Replacing an exponential by a rational function for an exponential well in two dimensions

(a) A particle in two dimensions has H = −∇² + V with V = −80e^(−r) (ħ²/2m = 1). E₀ is its lowest energy with angular momentum ℓ = 1. Enclose E₀ using only rational arithmetic for the lower bound.
(b) As in (a), with ℓ = 2.

Bounds are rounded outwards (lower ones down, upper ones up). Gaps and percentages come from the rounded numbers as printed.

(a) Writing ψ = re^(iθ)f(r) makes f a radial function in 4 dimensions, with ∇²f = f″ + 3f′/r and weight r³.

For real W(r), integrating ‖f′ + Wf‖² by parts gives H = A†A + U, with A = d/dr + W and U = V + div W − W², where div W = W′ + 3W/r (it is enough to treat f that vanish near r = 0). As A†A ≥ 0, E₀ ≥ inf U, and a number lies under U if the difference can be written with no negative term. Cutting the series of e^r makes the well deeper, so V may be replaced by a rational function under it.

With V ≥ −80/(1 + r) and W = (6r + 1)/(r + 1),
  div W − W² = −(36r³ − 6r² − 25r − 3)/(r(r + 1)²)
  r(r + 1)²(U + 43) = 7r³ + 12r² − 12r + 3 = 12(r − 1/2)² + 7r³ ≥ 0
so E₀ ≥ −43.

With V ≥ −80/(1 + r + r²/2) and W = (59r + 1)/(3(r² + 2r + 2)),
  div W − W² = −(3127r³ − 947r² − 1427r − 18)/(9r(r² + 2r + 2)²)
  r(r² + 2r + 2)²(U + 186/5) = 186r⁵/5 + 744r⁴/5 − 9443r³/45 + 3727r²/45 − 569r/45 + 2 = (r − 1/2)²[(r − 1/8)²(186r/5 + 6272/45) + 5033r²/90 + 179r/160] + (r − 6/5)² + 79r/360 + 7/450 ≥ 0
so E₀ ≥ −186/5 = −37.2.

Upper bound. With the true V, f = e^(−ar) has ⟨H⟩ = a² − 80(2a/(2a + 1))⁴, least near a = 3.44. For a = 7/2, E₀ ≤ 49/4 − 80(7/8)⁴ = −8869/256 < −34.64.

So −37.20 ≤ E₀ ≤ −34.64, a gap of 22% of the kinetic energy (11.9). Numerically (uncertified) E₀ ≈ −35.613. On the same scale the lower bounds −43.00 and −37.20 miss it by 62% and 13%, and the upper by 8.2%.

(b) Writing ψ = r²e^(2iθ)f(r) makes f a radial function in 6 dimensions, with ∇²f = f″ + 5f′/r and weight r⁵.

For real W(r), integrating ‖f′ + Wf‖² by parts gives H = A†A + U, with A = d/dr + W and U = V + div W − W², where div W = W′ + 5W/r (it is enough to treat f that vanish near r = 0).

With V ≥ −80/(1 + r) and W = (5r + 1)/(r + 1),
  div W − W² = −(25r³ − 15r² − 33r − 5)/(r(r + 1)²)
  r(r + 1)²(U + 34) = 9r³ + 3r² − 13r + 5 = 9r(r − 2/3)² + 15(r − 17/30)² + 11/60 ≥ 0
so E₀ ≥ −34.

With V ≥ −80/(1 + r + r²/2) and W = 18r/(r² + 2r + 2),
  div W − W² = −36(7r² − 5r − 6)/(r² + 2r + 2)²
  (r² + 2r + 2)²(U + 134/5) = 134r⁴/5 + 536r³/5 − 988r²/5 + 372r/5 + 16/5 = (r − 3/4)²(134r²/5 + 737r/5 + 256/45) + 197r²/72 + r/48 ≥ 0
so E₀ ≥ −134/5 = −26.8.

Upper bound. With the true V, f = e^(−ar) has ⟨H⟩ = a² − 80(2a/(2a + 1))⁶, least near a = 3.66. For a = 7/2, E₀ ≤ 49/4 − 80(7/8)⁶ < −23.6.

So −26.8 ≤ E₀ ≤ −23.6, a gap of 24% of the kinetic energy (13.6). Numerically (uncertified) E₀ ≈ −24.27. On the same scale the lower bounds −34.0 and −26.8 miss it by 72% and 19%, and the upper by 4.9%.